Keeping one direction of a positive remainder for a linear rotor in an axial field

(a) A linear rotor has H = L² + V with V = −2 cos θ + 2 cos²θ, in units of its rotational constant. E₀ is its lowest energy with L_z = 1. Compare V with a solvable potential, then improve that bound by the Cauchy–Schwarz inequality.
(b) As in (a), with V = −2 cos θ + 6 cos²θ.
(c) As in (a), with V = −2 cos θ + 16 cos²θ.

Bounds are rounded outwards (lower ones down, upper ones up). Percentages come from the rounded numbers as printed.

(a) Writing ψ = f(θ) sin θ e^(iϕ) turns H into −∇² + V on f, where ∇²f = f″ + 3f′ cot θ, with weight sin³θ, and V gains the constant 2. With c = cos θ ∈ [−1, 1] and the constant 2 included, V = 2c² − 2c + 2.

Without V, H₀ has the levels n(n + 3), with φ = 1 at energy e₀ = 0 and a gap Δ = 4 above it. The remainder P = V − 3/2 is nonnegative,
  V − 3/2 = 2c² − 2c + 1/2 = 2(c − 1/2)² ≥ 0
and dropping it gives E₀ ≥ 3/2.

Keep instead P ≥ |Pφ⟩⟨Pφ|/⟨P⟩ and H₀ ≥ e₀ + Δ(1 − |φ⟩⟨φ|). Their sum exceeds e₀ by at least the lower eigenvalue δ of a 2 × 2 matrix on the span of φ and Pφ, with trace Δ + ⟨P²⟩/⟨P⟩ and determinant Δ⟨P⟩. Averaging over the normalized measure, ⟨cⁿ⁺²⟩/⟨cⁿ⟩ = (n + 1)/(n + 5) and odd moments vanish, so ⟨c²⟩ = 1/5 and ⟨c⁴⟩ = 3/35. Then
  ⟨P⟩ = ⟨2c² − 2c + 1/2⟩ = 2/5 + 1/2 = 9/10
  ⟨P²⟩ = ⟨4c⁴ − 8c³ + 6c² − 2c + 1/4⟩ = 12/35 + 6/5 + 1/4 = 251/140
  trace = 4 + (251/140)/(9/10) = 755/126 and determinant = 18/5
so E₀ ≥ 3/2 + δ = 3/2 + 755/252 − √((755/252)² − 18/5) > 2.177. From above, φ itself gives E₀ ≤ 3/2 + 9/10 = 12/5 = 2.4.

Take f = 1 + c/3 − c²/3, so that f′ = (2c/3 − 1/3) sin θ. With ⟨c⁶⟩ = 1/21 as well,
  norm = ⟨c⁴/9 − 2c³/9 − 5c²/9 + 2c/3 + 1⟩ = 1/105 − 1/9 + 1 = 283/315
  kinetic = ⟨−4c⁴/9 + 4c³/9 + c²/3 − 4c/9 + 1/9⟩ = −4/105 + 1/15 + 1/9 = 44/315
  potential = ⟨2c⁶/9 − 2c⁵/3 − 4c⁴/9 + 2c³ − 4c²/9 − 2c/3 + 2⟩ = 2/189 − 4/105 − 4/45 + 2 = 356/189
and E₀ ≤ (44/315 + 356/189)/(283/315) = 1912/849 < 2.253.

So 2.177 ≤ E₀ ≤ 2.253, a gap of 2.8% of the height above the bottom of the well (2.72). Numerically (uncertified) E₀ ≈ 2.2212. On the same scale the lower bounds 1.500 and 2.177 miss it by 27% and 1.6%, and the upper bounds 2.400 and 2.253 by 6.6% and 1.2%. The projection recovers 94% of what dropping P lost.

(b) With c = cos θ ∈ [−1, 1] and the constant 2 included, V = 6c² − 2c + 2.

Without V, H₀ has the levels n(n + 3), with φ = 1 at energy e₀ = 0 and a gap Δ = 4 above it. The remainder P = V − 11/6 is nonnegative,
  V − 11/6 = 6c² − 2c + 1/6 = 6(c − 1/6)² ≥ 0
and dropping it gives E₀ ≥ 11/6.

Averaging over the normalized measure, ⟨cⁿ⁺²⟩/⟨cⁿ⟩ = (n + 1)/(n + 5) and odd moments vanish, so ⟨c²⟩ = 1/5 and ⟨c⁴⟩ = 3/35. Then
  ⟨P⟩ = ⟨6c² − 2c + 1/6⟩ = 6/5 + 1/6 = 41/30
  ⟨P²⟩ = ⟨36c⁴ − 24c³ + 6c² − 2c/3 + 1/36⟩ = 108/35 + 6/5 + 1/36 = 1087/252
  trace = 4 + (1087/252)/(41/30) = 12323/1722 and determinant = 82/15
so E₀ ≥ 11/6 + δ = 11/6 + 12323/3444 − √((12323/3444)² − 82/15) > 2.702. From above, φ itself gives E₀ ≤ 11/6 + 41/30 = 16/5 = 3.2.

Take f = 1 + c/4 − c²/2, so that f′ = (c − 1/4) sin θ. With ⟨c⁶⟩ = 1/21 as well,
  norm = ⟨c⁴/4 − c³/4 − 15c²/16 + c/2 + 1⟩ = 3/140 − 3/16 + 1 = 467/560
  kinetic = ⟨−c⁴ + c³/2 + 15c²/16 − c/2 + 1/16⟩ = −3/35 + 3/16 + 1/16 = 23/140
  potential = ⟨3c⁶/2 − 2c⁵ − 37c⁴/8 + 35c³/8 + 25c²/8 − c + 2⟩ = 1/14 − 111/280 + 5/8 + 2 = 23/10
and E₀ ≤ (23/140 + 23/10)/(467/560) = 1380/467 < 2.956.

So 2.702 ≤ E₀ ≤ 2.956, a gap of 8.2% of the height above the bottom of the well (3.11). Numerically (uncertified) E₀ ≈ 2.9435. On the same scale the lower bounds 1.833 and 2.702 miss it by 36% and 7.8%, and the upper bounds 3.200 and 2.956 by 8.2% and 0.40%. The projection recovers 78% of what dropping P lost.

(c) With c = cos θ ∈ [−1, 1] and the constant 2 included, V = 16c² − 2c + 2.

Without V, H₀ has the levels n(n + 3), with φ = 1 at energy e₀ = 0 and a gap Δ = 4 above it. The remainder P = V − 15/8 is nonnegative,
  V − 15/8 = 16c² − 2c + 1/8 = 8(c − 1/8)² + 8c² ≥ 0
and dropping it gives E₀ ≥ 15/8.

Averaging over the normalized measure, ⟨cⁿ⁺²⟩/⟨cⁿ⟩ = (n + 1)/(n + 5) and odd moments vanish, so ⟨c²⟩ = 1/5 and ⟨c⁴⟩ = 3/35. Then
  ⟨P⟩ = ⟨16c² − 2c + 1/8⟩ = 16/5 + 1/8 = 133/40
  ⟨P²⟩ = ⟨256c⁴ − 64c³ + 8c² − c/2 + 1/64⟩ = 768/35 + 8/5 + 1/64 = 52771/2240
  trace = 4 + (52771/2240)/(133/40) = 82563/7448 and determinant = 133/10
so E₀ ≥ 15/8 + δ = 15/8 + 82563/14896 − √((82563/14896)² − 133/10) > 3.24. From above, φ itself gives E₀ ≤ 15/8 + 133/40 = 26/5 = 5.2.

Take f = 1 − c², so that f′ = 2c sin θ. With ⟨c⁶⟩ = 1/21 as well,
  norm = ⟨c⁴ − 2c² + 1⟩ = 3/35 − 2/5 + 1 = 24/35
  kinetic = ⟨−4c⁴ + 4c²⟩ = −12/35 + 4/5 = 16/35
  potential = ⟨16c⁶ − 2c⁵ − 30c⁴ + 4c³ + 12c² − 2c + 2⟩ = 16/21 − 18/7 + 12/5 + 2 = 272/105
and E₀ ≤ (16/35 + 272/105)/(24/35) = 40/9 < 4.45.

So 3.24 ≤ E₀ ≤ 4.45, a gap of 28% of the height above the bottom of the well (4.40). Numerically (uncertified) E₀ ≈ 4.338. On the same scale the lower bounds 1.87 and 3.24 miss it by 56% and 25%, and the upper bounds 5.20 and 4.45 by 20% and 2.5%. The projection recovers 56% of what dropping P lost.